Two equal rooms joined by two doors

The hard box 0 < x < 14, 0 < y < 8 has a thin hard wall at x = 7, open for 0 < y < 1 and 4 < y < 8. Bound the lowest levels of the continuum −∇².

Bounds, including those on the lowest level's shift, are rounded outwards (lower ones down, upper ones up). Gaps and the shift come from the printed numbers.

Without the wall, the first levels are 65π²/3136 = 0.2046 and 113π²/3136 = 0.355633. With the doors shut, the first is 113π²/3136 = 0.355633. At energy E, the mode sin qy with q = mπ/8 has κ = √(q² − E), and with unit value at the wall and zero at both ends, its slope drops there by D = 2κ coth 7κ.

Weinstein's method lowers the levels by relaxing ψ = 0 on the wall to the single condition ∫gψ dy = 0. Take g = 1 on (1.25, 3.75) and 6 on (3.75, 4), so that G = ∫g sin qy dy = [cos(5q/4) + 5 cos(15q/4) − 6 cos(4q)]/q. At E = 0.304:

m | κ | D | G | G²/D ≤
1 | 0.38702i | −1.677 | 3.4938 | −7.278
2 | 0.5593 | 1.1195 | 2.1029 | 3.951
3 | 1.041 | 2.082 | −1.1488 | 0.634
4 | 1.471 | 2.942 | −1.123 | 0.429
5 | 1.8845 | 3.769 | 0.807 | 0.173
6 | 2.291 | 4.582 | 0.366 | 0.030
7 | 2.693 | 5.386 | −1.502 | 0.419
8 | 3.093 | 6.186 | −1.010 | 0.165
9 | 3.491 | 6.982 | 1.011 | 0.147
10 | 3.888 | 7.776 | 0.870 | 0.098

The later terms add at most 1.144, for a total of at most −0.088. A negative total means that the constraint removes the one level below E, so λ₁ ≥ 0.304. From above, let ψ solve −∇²ψ = Eψ in each room. Across the doors it is piecewise linear, with 0 at the ends and 0 at 0.5, 5 at 4.5 and 6 at 6. Its transform is F = [−10 sin(4q) + 28/3 sin(9q/2) + 11/3 sin(6q)]/q². At E = 0.311:

m | κ | D | F | F²D ≤
1 | 0.395964i | −2.0427 | 11.3267 | −262.0
2 | 0.5530 | 1.107 | −11.734 | 152.5
3 | 1.0377 | 2.075 | 3.482 | 25.2
4 | 1.4685 | 2.937 | 2.675 | 21.1
5 | 1.8826 | 3.765 | −1.921 | 13.9
6 | 2.289 | 4.578 | −0.893 | 3.7
7 | 2.6917 | 5.383 | 0.739 | 3.0
8 | 3.0917 | 6.183 | 0.946 | 5.6
9 | 3.490 | 6.980 | −0.739 | 3.9
10 | 3.887 | 7.774 | −0.797 | 5.0

The later terms add at most 25.4, for a total of at most −2.7. This has the sign of ∫|∇ψ|² − Eψ², so λ₁ ≤ 0.311. With several functions of each kind the sums become matrices, whose negative eigenvalues count the levels. The first row below starts afresh, with a constant g on each piece of wall and a single hat function in each door, and later rows subdivide these, most finely near the wall's tips. Levels that the first row already fixes to within 0.05% are left out.

functions g, ψ | λ₁ | λ₃ | λ₅ | λ₁'s gap/shift | time
1, 2 | 0.292 to 0.321 | 0.637 to 0.697 | 0.850 to 0.871 | 60% | 0.1 s
6, 5 | 0.3062 to 0.3095 | 0.6715 to 0.6800 | 0.8551 to 0.8579 | 6.8% | 0.2 s
12, 12 | 0.30710 to 0.30782 | 0.6730 to 0.6747 | 0.8558 to 0.8565 | 1.5% | 0.3 s
24, 26 | 0.307375 to 0.307451 | 0.6735 to 0.6738 | 0.8561 to 0.8563 | 0.16% | 0.4 s

The shift of λ₁ from the shut room is 0.04818 to 0.04826, and the table divides by the first. This shift is also the splitting from the lowest odd state, since that ignores the doors.